Certifying the spin gap of a 2×3 ladder in the attractive Hubbard model

The six sites have one orbital each, and the seven bonds are 1–2–3, 4–5–6, 1–4, 2–5 and 3–6. The Hamiltonian is H = −Σ tᵢⱼhᵢⱼ + U Σ nᵢ↑nᵢ↓, where hᵢⱼ = Σσ (c†ᵢσ cⱼσ + h.c.) hops along a bond. The hopping tᵢⱼ is 1.5 on 2–5, and 1 on the other bonds, with U = −4.

For six electrons in this finite lattice model, E(S) is the lowest energy with total spin S. Which spin lies lowest, and by how much?

Bounds are rounded outwards (lower ones down, upper ones up, after a tiny safety margin that can shift even round values). Gaps and percentages come from the rounded numbers.

The one-electron levels are ±2.686, ±1 and ±0.186, so six free electrons close a shell below a gap of 0.372. Site by site, the frontier orbitals are (0.38, 0.45, 0.38, −0.38, −0.45, −0.38) at −0.186 and (0.38, −0.45, 0.38, 0.38, −0.45, 0.38) at 0.186. Lieb's theorem for attraction gives a singlet ground state, but not the size of the gap.

S | multiplets | free electrons | E(S) ≤ (numerical eigenvector)
0 | 175 | −7.74 | −15.936
1 | 189 | −7.37 | −13.693
2 | 35 | −5.37 | −8.841
3 | 1 | 0.00 | 0.001

The trial states suggest Δ = E(1) − E(0) ≈ 2.243, but a positive lower bound on Δ needs a lower bound on E(1) above −15.936. We minimize ⟨H⟩ over moments for which ⟨A†B⟩ is a positive semidefinite matrix, and verify the dual solution in interval arithmetic. The sector enters as ⟨A†Z⟩ = 0 for Z = Σnᵢ − 6 and the total Sᶻ − S and S⁺, which annihilate a multiplet's top state. Moments are averaged over particle–hole conjugation and the four permutations of the sites that preserve H. Rung 0 draws A and B from 1, cᵢσ, nᵢ, nᵢ↑nᵢ↓, cᵢ↑cᵢ↓ and the spins Sᵢ, and each later rung adds a family, all together with adjoints, spin-rotated images and i ↔ j.

rung | added | moments | seconds | E(0) ≥ | E(1) ≥ | Δ ≥ | Δ ≤
0 | – | 30 and 48 | 0.05 | −19.745 | −15.373 | 0.563 | 6.052
1 | nᵢ↓cᵢ↑ on the 6 sites | 37 and 62 | 0.06 | −16.596 | −14.222 | 1.714 | 2.903
2 | c†ⱼ↓cᵢ↑cᵢ↓ on the 7 bonds | 60 and 111 | 0.1 | −16.530 | −14.125 | 1.811 | 2.837
3 | nᵢcⱼ↑ on the 7 bonds | 98 and 180 | 0.1 | −16.120 | −13.865 | 2.071 | 2.427
4 | c†ᵢσ cⱼσ′ and cᵢσ cⱼσ′ on the 7 bonds | 132 and 247 | 0.1 | −16.120 | −13.857 | 2.079 | 2.427
5 | c†ₖ↓cᵢ↑cᵢ↓ on the 6 pairs i, k two bonds apart | 170 and 312 | 0.2 | −16.067 | −13.797 | 2.139 | 2.374
6 | nᵢcₖ↑ on the 6 pairs i, k two bonds apart | 194 and 359 | 0.3 | −16.042 | −13.776 | 2.160 | 2.349
7 | Sᶻᵢcⱼ↑ + S⁻ᵢcⱼ↓ on the 7 bonds | 252 and 482 | 0.5 | −16.025 | −13.753 | 2.183 | 2.332
8 | the spin-½ parts of c†cc, one factor per site, on the 10 connected triples | 395 and 874 | 2.7 | −15.952 | −13.701 | 2.235 | 2.259

Rung 0 is the first to prove Δ > 0, and the last bracket is 1.1% as wide as the expected gap. For the other spins, rung 0 without the condition on S⁺ gives E(S) ≥ −9.373 for all S ≥ 2. So the ground state is a singlet, and these bounds put every other spin at least 2.235 higher. Here the sectors are small enough for verified Cholesky factorizations of H − E. With the numerical eigenvectors they give −15.9362 ≤ E(0) ≤ −15.9361 and −13.6932 ≤ E(1) ≤ −13.6931, so 2.2429 ≤ Δ ≤ 2.2431. The differences of each rung's two lower bounds, 2.374, 2.405, 2.255, 2.263, 2.270, 2.266, 2.272 and 2.251 from rung 1 on, are only estimates. At rung 8, a rotation-invariant mixture with only ⟨S²⟩ ≥ 2 has 395 moments and gives E(1) ≥ −14.362, a loss of 0.661. Keeping Sᶻ = 1 but dropping the condition on S⁺ gives −13.701, with no loss at these digits.

Some uncertified moments at rung 8, beside the symmetry-averaged trial states', are:

moment | S = 0, optimum | S = 0, trial | S = 1, optimum | S = 1, trial
⟨Sᶻ₁⟩ | 0.000 | 0.000 | 0.150 | 0.150
⟨Sᶻ₂⟩ | 0.000 | 0.000 | 0.200 | 0.201
⟨h₁₂⟩ | 0.720 | 0.711 | 0.684 | 0.680
⟨h₁₄⟩ | 0.919 | 0.930 | 1.140 | 1.151
⟨h₂₅⟩ | 0.920 | 0.927 | 1.097 | 1.103
electrons per orbital at −1.000 | 1.665 | 1.659 | 1.830 | 1.833
electrons per orbital at −0.186 | 1.162 | 1.144 | 1.068 | 1.060
electrons per orbital at 0.186 | 0.838 | 0.856 | 0.932 | 0.940
electrons per orbital at 1.000 | 0.335 | 0.341 | 0.170 | 0.167

For other values of U the first rungs give these lower bounds on Δ.

U | E(0) ≤ | E(1) ≤ | difference | rung 1 | rung 2 | rung 3 | rung 4 | rung 5 | rung 6 | rung 7 | rung 8
−8 | −26.496 | −21.035 | 5.461 | 4.628 | 4.765 | 5.159 | 5.168 | 5.254 | 5.294 | 5.324 | 5.423
−2 | −11.351 | −10.324 | 1.027 | 0.782 | 0.832 | 0.956 | 0.961 | 0.990 | 0.998 | 1.011 | 1.026
1 | −6.400 | −6.136 | 0.264 | 0.175 | 0.190 | 0.222 | 0.226 | 0.243 | 0.253 | 0.260 | 0.263
2 | −5.351 | −5.103 | 0.248 | −0.023 | 0.014 | 0.080 | 0.087 | 0.144 | 0.186 | 0.223 | 0.244
4 | −3.936 | −3.644 | 0.292 | −0.237 | −0.184 | −0.080 | −0.071 | 0.034 | 0.105 | 0.204 | 0.267
8 | −2.496 | −2.202 | 0.294 | −0.265 | −0.221 | −0.097 | −0.089 | 0.001 | 0.059 | 0.180 | 0.252
16 | −1.388 | −1.187 | 0.201 | −0.155 | −0.138 | −0.050 | −0.043 | −0.004 | 0.034 | 0.123 | 0.172